Size consistency of a 2-RDM bound: the out-of-plane π electrons of the radical anion of propadienone, far from a copy

A. C₃H₂O⁻, the radical anion of propadienone (SMILES C=C=C=O, with its heavy atoms numbered from the left). Bond lengths in Å: C1–C2 1.36; C2–C3, C3–O 1.24. We keep 5 electrons in 4 localized ROHF/cc-pVDZ orbitals of the doublet, and freeze the other 24. Filled in the mean field: 1 = π(C3–O), 2 = π(C1–C2–C3). Half filled: 3 = p(C1) − p(C3). Empty: 4 = π*(C2–C3).

B is a copy of A, with orbitals 5, 6, 7 and 8.

H = Σ h_pq E_pq + ½ Σ (pq|rs)(E_pq E_rs − δ_qr E_ps), where E_pq = a_p†a_q + b_p†b_q, and a and b annihilate up and down electrons. Our bounds are for this finite model, defined by these rounded integrals, with h_pq = h_qp, (pq|rs) = (qp|rs) = (rs|pq) and all others zero. All energies are in millihartree.
h11 = −1598, h22 = −1372, h33 = −1112, h44 = −1024, h55 = −1598, h66 = −1372, h77 = −1112, h88 = −1024, h12 = −91, h13 = −33, h14 = 7, h23 = 118, h24 = −8, h34 = −117, h56 = −91, h57 = −33, h58 = 7, h67 = 118, h68 = −8, h78 = −117
(11|11) = 637, (11|22) = 231, (11|33) = 256, (11|44) = 358, (22|22) = 413, (22|33) = 352, (22|44) = 399, (33|33) = 361, (33|44) = 340, (44|44) = 474, (55|55) = 637, (55|66) = 231, (55|77) = 256, (55|88) = 358, (66|66) = 413, (66|77) = 352, (66|88) = 399, (77|77) = 361, (77|88) = 340, (88|88) = 474
(12|12) = 13, (13|13) = 47, (14|14) = 58, (23|23) = 98, (24|24) = 78, (34|34) = 78, (56|56) = 13, (57|57) = 47, (58|58) = 58, (67|67) = 98, (68|68) = 78, (78|78) = 78
(11|12) = 28, (11|13) = 107, (11|14) = 79, (11|23) = −64, (11|24) = −40, (11|34) = 108, (22|12) = −7, (22|13) = −36, (22|14) = −39, (22|23) = −20, (22|24) = 52, (22|34) = −34, (33|12) = −9, (33|13) = −28, (33|14) = −12, (33|23) = 30, (33|24) = −5, (33|34) = −32, (44|12) = 20, (44|13) = −12, (44|14) = −43, (44|23) = −77, (44|24) = 22, (44|34) = 34, (55|56) = 28, (55|57) = 107, (55|58) = 79, (55|67) = −64, (55|68) = −40, (55|78) = 108, (66|56) = −7, (66|57) = −36, (66|58) = −39, (66|67) = −20, (66|68) = 52, (66|78) = −34, (77|56) = −9, (77|57) = −28, (77|58) = −12, (77|67) = 30, (77|68) = −5, (77|78) = −32, (88|56) = 20, (88|57) = −12, (88|58) = −43, (88|67) = −77, (88|68) = 22, (88|78) = 34
(12|13) = 1, (12|14) = −11, (12|23) = −27, (12|24) = −16, (12|34) = 28, (13|14) = 44, (13|23) = −12, (13|24) = 2, (13|34) = 24, (14|23) = 24, (14|24) = 2, (14|34) = −3, (23|24) = −13, (23|34) = −58, (24|34) = −40, (56|57) = 1, (56|58) = −11, (56|67) = −27, (56|68) = −16, (56|78) = 28, (57|58) = 44, (57|67) = −12, (57|68) = 2, (57|78) = 24, (58|67) = 24, (58|68) = 2, (58|78) = −3, (67|68) = −13, (67|78) = −58, (68|78) = −40

A and B are so far apart that they don't interact, but we treat them as one system, with one electron removed, so N = 9. Does the error of a lower bound add over the two, and how cheaply can we bound the energy E of the lowest doublet to within 1.5, using no density matrix that covers a whole molecule? The variational 2-RDM (two-electron reduced density matrix) lower bound, or bootstrap, is a semidefinite program. Its unknowns are the one- and two-body moments (expectation values), and it minimizes ⟨H⟩ under conditions that the true state meets. The moments that it finds, the minimizer, need not be those of any state. They can be taken real, and averaged over spin rotations, the changes of orbitals' signs that leave H unchanged and a common phase of A's orbitals. For an open shell, averaging over rotations makes the program smaller but the bound weaker. We start with the sum rules ⟨N⟩ = 9, ⟨E_pq N⟩ = 9⟨E_pq⟩ and ⟨S²⟩ = ¾, and with ⟨O†O⟩ ≥ 0 for every O that removes two electrons (the P condition), adds two (Q) or moves one (G). At each step we try further conditions, going on to larger ones, up to a limit, if none gains much. We shortlist them by their results, and from that list keep the cheapest that meets the target, or else the cheapest that gains at least half as much as the best.

For orbital 1, say, α1 = a1†a1, β1 = b1†b1, α1′ = 1 − α1, n1 = E11, m1 = 2 − n1, q1 = n1 − 1, S1 is its spin, and z1, s1 and d1 project on zero, single and double occupation. A configuration lists the number of electrons in each orbital. The upper bound comes from a trial state, here an equal mixture of the two degenerate lowest doublet eigenvectors, at −8110.66. Its main configurations, with their weights rounded down, are 22102200 41.4%, 22002210 41.4%, 22101210 1.9%, 12102210 1.9%, 22102110 1.5%, 21102210 1.5%. Numbers are computed in floating point unless they are called proved. Proved bounds are rounded outwards. Unproved energies and gains can be off by 1 in their last digit, as we round them so that they add up. Working uses the printed numbers, an expectation value given without working uses the unrounded moments, and a 0 may be a small number rounded.

The best way to share the electrons is A with 4 electrons and spin 0, at −4055.23, and B with 5 electrons and spin ½, at −4055.43, or the reverse. On each alone, P, Q and G leave gaps of 1.98 and 2.25, which add up to 4.23. H has no terms that link A and B, so equally good minimizers can differ in the moments that do, and a difference or violation there may cost no energy.

Step 1. P, Q and G give −8178.91, which leaves a gap of 68.25. We show a few of the moments, rounded, in units of 10⁻³. We mostly pick ones that differ a lot from the trial state's, or that a test below depends on.
moment | meaning | trial state | minimizer
s3 | orbital 3 singly occupied | 543 | 633
s7 | orbital 7 singly occupied | 543 | 633
m2n4 | holes in π(C1–C2–C3) of A times electrons in π*(C2–C3) of A | 39 | 92
m2q3 | holes in π(C1–C2–C3) of A times excess electrons in orbital 3 | 27 | 93
m6n8 | holes in π(C1–C2–C3) of B times electrons in π*(C2–C3) of B | 39 | 92
m6q7 | holes in π(C1–C2–C3) of B times excess electrons in orbital 7 | 27 | 93
E42 | an electron from π(C1–C2–C3) of A to π*(C2–C3) of A | 27 | 17
Against the trial state, the minimizer changes the terms of H that move no electrons by −0.1. Among the others, it saves most on moving an electron from π(C1–C2–C3) of A to π*(C2–C3) of A (−7.5), then an electron from π(C1–C2–C3) of B to π*(C2–C3) of B (−7.5), then a pair from π(C1–C2–C3) of A to π*(C2–C3) of A (−6.3).

From the trial state to the minimizer, A's mean number of electrons goes 4.5000 → 4.5000, its variance 0.2500 → 0.0304 and its squared spin 0.3750 → 0.4233. A's energy changes by −34.126, and B's by −34.126.

At each step we separately build a bound on each molecule's own energy, and may reserve a numbered test for one of them, even if other kinds of test promise more. To find the other numbered tests, we scan thousands of simple inequalities at the minimizer, and pick a few that it breaks, favouring short ones with a large estimated gain.

(1) An odd number of electrons in π(C3–O) of B, π(C1–C2–C3) of B and π*(C2–C3) of B leaves a net spin. With Y = m5 + m6 − 2 q7 − n8 − 1 and T = S5 − S6 + S8, Y + 2Tz is odd, so its square is at least 1, and averaging over rotations gives 3Y² + 4T² ≥ 3.
⟨Y²⟩ = ⟨5 − m5 − m6 + 4 q7 + 3 n8 + 2 z5 + 2 z6 − 4 s7 + 2 d8 + 2 m5m6 − 4 m5q7 − 2 m5n8 − 4 m6q7 − 2 m6n8 + 4 q7n8⟩ = 5000 − 99 − 128 + 4(−327) + 3(54) + 2(20) + 2(43) − 4(633) + 2(22) + 2(36) − 4(53) − 2(63) − 4(93) − 2(92) + 4(−3) = 431
⟨T²⟩ = ⟨¾ s5 + ¾ s6 + ¾ s8 − 2 S5·S6 + 2 S5·S8 − 2 S6·S8⟩ = ¾(59) + ¾(43) + ¾(10) − 2(−4) + 2(−7) − 2(−1) = 80
⟨3Y² + 4T² − 3⟩ = 3(431) + 4(80) − 3000 = −1387, which is impossible. The trial state gives 104.

(2) X = m5 + m6 − q7 − n8, or 5 less the electrons in molecule B, takes integer values, so X² ≥ X.
⟨X⟩ = ⟨m5 + m6 − q7 − n8⟩ = 99 + 128 − (−327) − 54 = 500
⟨X²⟩ = ⟨1 + m5 + m6 + n8 + 2 z5 + 2 z6 − s7 + 2 d8 + 2 m5m6 − 2 m5q7 − 2 m5n8 − 2 m6q7 − 2 m6n8 + 2 q7n8⟩ = 1000 + 99 + 128 + 54 + 2(20) + 2(43) − 633 + 2(22) + 2(36) − 2(53) − 2(63) − 2(93) − 2(92) + 2(−3) = 282
⟨½X(X − 1)⟩ = ½(282) − ½(500) = −109, which is impossible. The trial state gives 0.

(3) Let F be the part of H on molecule A.
Diagonalizing it for each number of electrons and spin that can occur there, and rounding down to eighths, shows that F is at least: (0, 0) 0, (1, ½) −1630.375, (2, 0) −2822.875, (2, 1) −2773, (3, ½) −3605, (3, 3/2) −3423.875, (4, 0) −4055.25, (4, 1) −3947.75, (4, 2) −3542, (5, ½) −4055.5, (5, 3/2) −3679.875, (6, 0) −3737.75, (6, 1) −3449.5, (7, ½) −2766.25, (8, 0) −1327.
With X = n1 + n2 + n3 + n4 − 5, it follows that F ≥ L = −4055.5. This is a subsystem constraint.
As plain numbers, the minimizer has ⟨F⟩ = −4089.46, so ⟨F − L⟩ = −4089.46 + 4055.5 = −33.96, which is impossible. The trial state gives 0.17.

Erdahl's T1 condition is ⟨O†O + OO†⟩ ≥ 0 for any sum O of products of three annihilators. The three-body terms cancel. T2 is like T1, but for products of a creator followed by two annihilators. Braces limit O to some orbitals. Three sets in braces give the orbitals for each of O's three factors. We can ask that a few orbitals have a positive reduced density matrix, with only the electron numbers and spins that the other orbitals can complete. Its higher moments are new unknowns, shared with any other condition on those orbitals. The Brillouin conditions are ⟨[H, E_pq]⟩ = 0, which holds in any eigenstate.
A condition's cost is its number of Lagrange multipliers: one for an equation or inequality, and r(r + 1)/2 for each spin block with r rows, which makes 6304 for P, Q and G. Its least eigenvalue is that of its matrix at the current minimizer, in the moments' units, with a row for each distinct product of operators. Its gain is the rise in the bound when we add it and solve again. A density matrix has a row for each allowed state. Higher moments are chosen to make the least eigenvalue as large as possible, even where kept conditions share them.
We usually include T1 or T2 on one whole molecule, drawn at random. To search for good orbitals for another condition, we estimate the gains of many choices, solve with up to three of the most promising, and list the best. Other candidates may just take the orbitals of a numbered test. In all we solve with 13 conditions, and list 9.
condition | cost | least eigenvalue | gain
(1) alone | 1 | – | 12.24
(2) alone | 1 | – | 43.21
(3) alone | 1 | – | 33.75
Brillouin conditions | 28 | – | 0.00
T1 on {7}{7,8}{5,6,7} | 31 | −47 | 13.82
T1 on {1,2,3} | 37 | −50 | 7.10
T2 on {3,4} | 39 | −11 | 0.75
density matrix of {6,7,8} | 105 | −2.1 | 12.33
T1 on {5,6,7,8} | 220 | −52 | 30.89
Nothing comes from the Brillouin conditions, since P, Q and G are the same in any orbitals, so that no rotation of the minimizer can lower its energy. We keep (2) alone, and the gap falls to 25.04.

Step 2.
moment | meaning | trial state | minimizer
d8 | π*(C2–C3) of B doubly occupied | 7 | 17
m6n8 | holes in π(C1–C2–C3) of B times electrons in π*(C2–C3) of B | 39 | 87
q3n8 | excess electrons in orbital 3 times electrons in π*(C2–C3) of B | −16 | 41
S3·S7 | spin correlation of orbital 3 and orbital 7 | 0 | 23
E42² | a pair from π(C1–C2–C3) of A to π*(C2–C3) of A | −127 | −196

A's mean number of electrons goes 4.5000 → 4.5000, its variance 0.2500 → 0.2500 and its squared spin 0.3750 → 0.3550. A's energy changes by −12.52, and B's by −12.52.

(4) An odd number of electrons in π(C1–C2–C3) of B, orbital 7 and π*(C2–C3) of B leaves a net spin. With Y = m6 − q7 − n8 and T = S6 + S7 + S8, Y + 2Tz is odd, so 3Y² + 4T² ≥ 3.
⟨Y²⟩ = ⟨1 + m6 + n8 + 2 z6 − s7 + 2 d8 − 2 m6q7 − 2 m6n8 + 2 q7n8⟩ = 1000 + 86 + 50 + 2(32) − 557 + 2(17) − 2(31) − 2(87) + 2(−15) = 411
⟨T²⟩ = ⟨¾ s6 + ¾ s7 + ¾ s8 + 2 S6·S7 + 2 S6·S8 + 2 S7·S8⟩ = ¾(22) + ¾(557) + ¾(16) + 2(−21) + 2(−1) + 2(−17) ≈ 368
⟨3Y² + 4T² − 3⟩ = 3(411) + 4(368) − 3000 = −295, which is impossible. The trial state gives 18.5.

(5) W = 2 S7·S8 + S5·S8 vanishes unless π*(C2–C3) of B has an unpaired electron. If only orbital 7 has one too, W ≥ −3/2, and if only 5 has, W ≥ −¾. If both have, W is ¾ in the quartet and −¾ ± ½√3 in the doublets. So, rounding down, W ≥ −(13/8) s8.
⟨(13/8) s8 + 2 S7·S8 + S5·S8⟩ = (13/8)(16) + 2(−17) + (−7) = −15, which is impossible. The trial state gives 13.8.

We solve with 12 conditions, and list 8.
condition | cost | least eigenvalue | gain
(4) alone | 1 | – | 1.59
(3) alone | 1 | – | 11.33
T1 on {6,7,8} | 37 | −12 | 1.81
density matrix of {2,3,4} | 105 | −0.76 | 3.92
T1 on {1,2,3,4} | 220 | −17 | 7.87
(5) for every choice of orbitals | 336 | – | 1.16
T2 on {2,3,4} | 423 | −9.0 | 2.16
T1 on {2,7}{4,8}{1,2,3,6} | 570 | −12 | 3.34
We keep (3) alone, and the gap falls to 13.71.

Step 3.
moment | meaning | trial state | minimizer
d8 | π*(C2–C3) of B doubly occupied | 7 | 17
q7 | excess electrons in orbital 7 | −411 | −193
s7 | orbital 7 singly occupied | 543 | 777
S7·S8 | spin correlation of orbital 7 and π*(C2–C3) of B | −10 | −18
E32² | a pair from π(C1–C2–C3) of A to orbital 3 | −153 | −271

A's mean number of electrons goes 4.5000 → 4.2685, its variance 0.2500 → 0.1964 and its squared spin 0.3750 → 0.2012. A's energy changes by −0.17, and B's by −13.54.

(6) The spin of orbital 7 can couple to π*(C2–C3) of B only while that holds one electron, and S7·S8 is −¾ in a singlet and ¼ in a triplet. So S7·S8 ≥ −¾ s8.
⟨¾ s8 + S7·S8⟩ = ¾(14) + (−18) = −7.5, which is impossible. The trial state gives 7.7.

(7) Let T = S6 + S7 + S8, the spin of π(C1–C2–C3) of B, orbital 7 and π*(C2–C3) of B, and X = s7 − s6 − s8. If just 7 is singly occupied, X = 1 and a spin is left over, so T² ≥ ¾. Otherwise X ≤ 0. So T² ≥ ¾X.
⟨T² − ¾X⟩ = ⟨(3/2) s6 + (3/2) s8 + 2 S6·S7 + 2 S6·S8 + 2 S7·S8⟩ = (3/2)(15) + (3/2)(14) + 2(−17) + 2(0) + 2(−18) = −26.5, which is impossible. The trial state gives 31.

We solve with 12 conditions, and list 8.
condition | cost | least eigenvalue | gain
Brillouin conditions | 28 | – | 0.00
T1 on {6,7,8} | 37 | −12 | 2.14
(6) for every choice of orbitals | 56 | – | 0.77
density matrix of {6,7,8} | 105 | −0.74 | 4.54
(7) for every choice of orbitals | 168 | – | 0.70
T1 on {7,8}{5,6,7}{5,6,8} | 181 | −13 | 8.17
T1 on {5,6,7,8} | 220 | −13 | 8.64
T2 on {6,7,8} | 423 | −10 | 2.98
We keep the density matrix of {6,7,8}, and the gap falls to 9.17.

Step 4. The unit is now 10⁻⁴.
moment | meaning | trial state | minimizer
q7 | excess electrons in orbital 7 | −4114 | −2313
s7 | orbital 7 singly occupied | 5430 | 7388
m6n8 | holes in π(C1–C2–C3) of B times electrons in π*(C2–C3) of B | 392 | 673
E32² | a pair from π(C1–C2–C3) of A to orbital 3 | −1534 | −2536
E75E87 | electrons from π(C3–O) of B to orbital 7 and from orbital 7 to π*(C2–C3) of B | −129 | −757
Against the trial state, the minimizer changes the terms of H that move no electrons by +56.2. Among the others, it saves most on moving a pair from π(C1–C2–C3) of A to orbital 3 (−9.8), then a pair from π(C1–C2–C3) of A to π*(C2–C3) of A (−7.8), then an electron from π(C3–O) of A to π*(C2–C3) of A (−7.1).

A's mean number of electrons goes 4.5000 → 4.3082, its variance 0.2500 → 0.2132 and its squared spin 0.3750 → 0.2375. A's energy changes by −0.17, and B's by −9.00.

(8) This tests the amplitude for moving an electron from π(C3–O) of B to π*(C2–C3) of B with the T1 operators u = a6a7a8 and v = a5a6a7, writing (u,v) for ⟨u†v + vu†⟩.
(u,u) = ⟨α6α7α8 + α6′α7′α8′⟩ = ⟨¼ m6 + ¼ n8 − ¼ m6q7 − ¼ m6n8 + ¼ q7n8 + ⅓ S6·S7 + ⅓ S6·S8 + ⅓ S7·S8⟩ = 0
(v,v) = ⟨α5α6α7 + α5′α6′α7′⟩ = ⟨½ − ¼ m5 − ¼ m6 + ½ q7 + ¼ m5m6 − ¼ m5q7 − ¼ m6q7 + ⅓ S5·S6 + ⅓ S5·S7 + ⅓ S6·S7⟩ = 3513
(u,v) = ⟨−a8†a5α6′ + a8†a5α7⟩ = ⟨⅙ E85 − ⅙ E85m6 + ⅙ E85q7 − ⅙ E86E65 − ⅙ E75E87⟩ = 201
For O = 20u − v, (O,O) = 400(0) + 3513 − 40(201) = −4527, which is impossible. The trial state gives 4197.

(9) Let F be the part of H on molecule B.
Diagonalizing it for each number of electrons and spin that can occur there shows that F is at least: (0, 0) 0, (1, ½) −1630.375, (2, 0) −2822.875, (2, 1) −2773, (3, ½) −3605, (3, 3/2) −3423.875, (4, 0) −4055.25, (4, 1) −3947.75, (4, 2) −3542, (5, ½) −4055.5, (5, 3/2) −3679.875, (6, 0) −3737.75, (6, 1) −3449.5, (7, ½) −2766.25, (8, 0) −1327.
With X = n5 + n6 + n7 + n8 − 5 and T = S5 + S6 + S7 + S8, it follows that F ≥ L = −4096 + 142 X + 182 X² + 54 T².
As plain numbers, the minimizer has ⟨F⟩ = −4064.33, ⟨X⟩ = −0.3082, ⟨X²⟩ = 0.3082 and ⟨T²⟩ = 0.5301, so ⟨F − L⟩ = −4064.33 + 4096 − 142(−0.3082) − 182(0.3082) − 54(0.5301) ≈ −9.28, which is impossible. The trial state gives 0.42.

We solve with 10 conditions, and list 7.
condition | cost | least eigenvalue | gain
(9) alone | 1 | – | 3.81
(8) with any coefficients | 3 | −11 | 0.22
Brillouin conditions | 28 | – | 0.09
density matrix of {5,7,8} | 105 | −6.8 | 2.42
T1 on {5,8}{6,7}{5,6,7,8} | 146 | −104 | 2.45
T1 on {5,6,7,8} | 220 | −109 | 4.69
T2 on {5,7,8} | 423 | −52 | 0.44
We keep (9) alone, and the gap falls to 5.36.

Step 5.
moment | meaning | trial state | minimizer
q7 | excess electrons in orbital 7 | −4114 | −2751
m5n8 | holes in π(C3–O) of B times electrons in π*(C2–C3) of B | 249 | 708
m6n8 | holes in π(C1–C2–C3) of B times electrons in π*(C2–C3) of B | 392 | 742
S3·S7 | spin correlation of orbital 3 and orbital 7 | 0 | 424
E42² | a pair from π(C1–C2–C3) of A to π*(C2–C3) of A | −1268 | −2336

A's mean number of electrons goes 4.5000 → 4.3784, its variance 0.2500 → 0.2352 and its squared spin 0.3750 → 0.2998. A's energy changes by −0.17, and B's by −5.19.

(10) An odd number of electrons in molecule B leaves a net spin. With Y = m5 + m6 − q7 − n8 and T = S5 + S6 + S7 + S8, Y + 2Tz is odd, so 3Y² + 4T² ≥ 3.
⟨Y²⟩ = ⟨1 + m5 + m6 + n8 + 2 z5 + 2 z6 − s7 + 2 d8 + 2 m5m6 − 2 m5q7 − 2 m5n8 − 2 m6q7 − 2 m6n8 + 2 q7n8⟩ = 3784
⟨T²⟩ = ⟨¾ s5 + ¾ s6 + ¾ s7 + ¾ s8 + 2 S5·S6 + 2 S5·S7 + 2 S5·S8 + 2 S6·S7 + 2 S6·S8 + 2 S7·S8⟩ = 3767
⟨3Y² + 4T² − 3⟩ = 3(3784) + 4(3767) − 30000 = −3580, which is impossible. The trial state gives 0.

(11) This tests the spins and occupations of π(C3–O) of B, π(C1–C2–C3) of B and π*(C2–C3) of B with the T1 operators u = a5a6b8, v = b5a6a8, w = a5a7b8 and x = b5a7a8.
(u,u) = ⟨α5α6β8 + α5′α6′β8′⟩ = ⟨½ n8 + ¼ m5m6 − ¼ m5n8 − ¼ m6n8 + ⅓ S5·S6 − ⅓ S5·S8 − ⅓ S6·S8⟩ = −39, which is already impossible
(v,v) = ⟨β5α6α8 + β5′α6′α8′⟩ = ⟨½ n8 + ¼ m5m6 − ¼ m5n8 − ¼ m6n8 − ⅓ S5·S6 − ⅓ S5·S8 + ⅓ S6·S8⟩ = 72
(w,w) = ⟨α5α7β8 + α5′α7′β8′⟩ = ⟨¼ m5 + ¼ n8 − ¼ m5q7 − ¼ m5n8 + ¼ q7n8 + ⅓ S5·S7 − ⅓ S5·S8 − ⅓ S7·S8⟩ = 43
(x,x) = ⟨β5α7α8 + β5′α7′α8′⟩ = ⟨¼ m5 + ¼ n8 − ¼ m5q7 − ¼ m5n8 + ¼ q7n8 − ⅓ S5·S7 − ⅓ S5·S8 + ⅓ S7·S8⟩ = 165
(u,v) = ⟨−a5†b8†b5a8⟩ = ⟨⅔ S5·S8⟩ = −71
(u,w) = ⟨−a7†a6α5′ + a7†a6β8⟩ = ⟨−⅙ E76m5 + ⅓ E76n8 − ⅙ E75E56 + ⅙ E86E78⟩ = 21
(u,x) = 0
(v,w) = 0
(v,x) = ⟨−a7†a6β5′ + a7†a6α8⟩ = ⟨−⅓ E76m5 + ⅙ E76n8 + ⅙ E75E56 − ⅙ E86E78⟩ = 61
(w,x) = ⟨−a5†b8†b5a8⟩ = ⟨⅔ S5·S8⟩ = −71
For O = 3u + 2v − w − x, (O,O) = 9(−39) + 4(72) + 43 + 165 + 12(−71) − 6(21) − 6(0) − 4(0) − 4(61) + 2(−71) = −1219, which is impossible. The trial state gives 341. Mixing in 1219/1560 ≈ 78% of the trial state would repair it, so alone it can close at most that much of the gap.

We solve with 11 conditions, and list 8.
condition | cost | least eigenvalue | gain
(11) alone | 1 | – | 0.87
(10) alone | 1 | – | 4.52
Brillouin conditions | 28 | – | 0.08
T1 on {5,8}{6,7}{6,8} | 88 | −146 | 2.33
density matrix of {5,7,8} | 105 | −7.1 | 2.10
T1 on {5,6,7,8} | 220 | −146 | 2.70
T2 on {5,7,8} | 423 | −84 | 0.53
T2 on {1,2,3,4} | 2380 | −146 | 0.00
We keep (10) alone, and the gap falls to 0.84.

In place of our additions, the density matrices of {1,2,3,4} and {5,6,7,8} would treat each molecule exactly, cost 1888 and leave 0.00. Since H conserves A's number of electrons, we could also fix it with further sum rules, and take the least of the bounds for all possible numbers. For those nearest the trial state's, P, Q and G alone then give −7345.42 for 3, −8117.29 for 4, −8117.29 for 5 and −7345.42 for 6.

T2′ extends T2 by letting each of its two squares add its own single annihilators, on any of the same orbitals, to O.
Our five additions cost 109, and meet the target. Leaving out each addition in turn would lose 20.12, 13.24, 0.00, 8.33 and 4.52. So the density matrix of {6,7,8}, the costliest that the target can spare, could now be dropped, which would save 105 and leave a gap of 0.84. For comparison, P, Q and G would leave 11.52 with all of T1 at a cost of 15792, or 48.47 with all of T2′ at a cost of 164856.

For the member of the multiplet with Sz = S, which S₊ annihilates, instead of the average over rotations, P, Q and G alone would cost 18200 and leave an energy gap of 53.35.

For the conditions that we kept, the Lagrange multipliers write H as a constant plus terms with nonnegative expectation values (a sum-of-squares certificate, too long to print). Rounding them and the trial state, checking in exact arithmetic and rounding the result outwards proves −8111.51 ≤ E ≤ −8110.66.
Evaluating the certificate in the trial state shows where the remaining gap is, rounded so as to add up: 0.25 in G, 0.17 in (3) and 0.42 in (9). The other conditions have under 0.01 each.